The binding threshold of a well with an algebraic tail in three dimensions

(a) A particle in three dimensions has H = −∇² + V with V = gP and P = −1/(1 + r²)³ + (3/2)/(1 + r²)⁴ (ħ²/2m = 1). Enclose the coupling g* > 0 above which it has a negative level.
(b) Enclose the coupling g* > 0 above which it has a negative level with angular momentum ℓ = 2. The rest is as in (a).

Bounds are rounded outwards (lower ones down, upper ones up). Gaps and percentages come from the rounded numbers as printed.

(a) A lowest bound state would be nodeless, and so lie among radial states. Here ∇²ψ = ψ″ + 2ψ′/r, with weight r². Put y = 1/(1 + r²) ∈ (0, 1], so that y′ = −2ry², r² = 1/y − 1 and P = 3y⁴/2 − y³. For real W(r), integrating ‖ψ′ + Wψ‖² by parts gives H = A†A + U, with A = d/dr + W and U = V + div W − W², where div W = W′ + 2W/r. As A†A ≥ 0, H ≥ inf U, and a number lies under U if the difference can be written with no negative term. If U ≥ 0 at some g, nothing binds there or at any smaller g.

At g = 38, W = r(y + 4y²/5 − 6y³) has
  div W = y + 6y²/5 + 106y³/5 − 36y⁴ and W² = y + 3y²/5 − 324y³/25 + 44y⁴/25 + 228y⁵/5 − 36y⁶
  U = 3y²/5 − 96y³/25 + 481y⁴/25 − 228y⁵/5 + 36y⁶ = 36y²(y² − 19y/30 + 1/24)² + (9/5)y²(y − 97/180)² + 133y²/9000 ≥ 0
so g* ≥ 38.

Take ψ = (1 − y)φ with φ = y^(7/8). Averaging over the normalized φ², ⟨yⁿ⁺¹⟩/⟨yⁿ⟩ = (4n + 1)/(4n + 7), so ⟨y⟩ = 1/7, ⟨y²⟩ = 5/77, ⟨y³⟩ = 3/77, ⟨y⁴⟩ = 39/1463, ⟨y⁵⟩ = 663/33649 and ⟨y⁶⟩ = 221/14421. Then
  kinetic = ⟨49y/16 − 259y²/16 + 435y³/16 − 225y⁴/16⟩ = 7/16 − 185/176 + 1305/1232 − 8775/23408 = 207/2926
  potential/g = ⟨−y³ + 7y⁴/2 − 4y⁵ + 3y⁶/2⟩ = −3/77 + 39/418 − 2652/33649 + 221/9614 = −50/33649
so it binds once g > (207/2926)/(50/33649) = 4761/100, and g* ≤ 4761/100 < 47.7.

So 38.0 ≤ g* ≤ 47.7, a gap of 23% of g* itself. Numerically (uncertified) g* ≈ 41.38. On the same scale the lower bound misses it by 8.2%, and the upper by 15%.

(b) Writing ψ = r²Yf(r), with Y a spherical harmonic, makes f a radial function in 7 dimensions, with ∇²f = f″ + 6f′/r and weight r⁶. For real W(r), integrating ‖f′ + Wf‖² by parts gives H = A†A + U, with A = d/dr + W and U = V + div W − W², where div W = W′ + 6W/r.

At g = 202, W = 4ry has
  div W = 20y + 8y² and W² = 16y − 16y²
  U = 4y + 24y² − 202y³ + 303y⁴ = y(y − 2/5)²(263/15 + 303y) + (343/15)y(y − 8/35)² ≥ 0
so g* ≥ 202.

At g = 285, W = r(5y + 4y² − 20y³) has
  div W = 25y + 22y² − 4y³ − 120y⁴ and W² = 25y + 15y² − 224y³ + 24y⁴ + 560y⁵ − 400y⁶
  U = 7y² − 65y³ + 567y⁴/2 − 560y⁵ + 400y⁶ = y²(y − 1/2)²[400(y − 1/5)² + 6] + (3/2)y²(1 − y)² ≥ 0
so g* ≥ 285.

Take f = (1 − y)φ with φ = y³. Averaging over the normalized φ², ⟨yⁿ⁺¹⟩/⟨yⁿ⟩ = (2n + 5)/(2(n + 6)), so ⟨y⟩ = 5/12, ⟨y²⟩ = 5/24, ⟨y³⟩ = 15/128, ⟨y⁴⟩ = 55/768, ⟨y⁵⟩ = 143/3072 and ⟨y⁶⟩ = 65/2048. Then
  kinetic = ⟨36y − 132y² + 160y³ − 64y⁴⟩ = 15 − 55/2 + 75/4 − 55/12 = 5/3
  potential/g = ⟨−y³ + 7y⁴/2 − 4y⁵ + 3y⁶/2⟩ = −15/128 + 385/1536 − 143/768 + 195/4096 = −21/4096
so it binds once g > (5/3)/(21/4096) = 20480/63, and g* ≤ 20480/63 < 326.

So 285 ≤ g* ≤ 326, a gap of 14% of g* itself. Numerically (uncertified) g* ≈ 293.1. On the same scale the lower bounds 202 and 285 miss it by 31% and 2.8%, and the upper by 11%.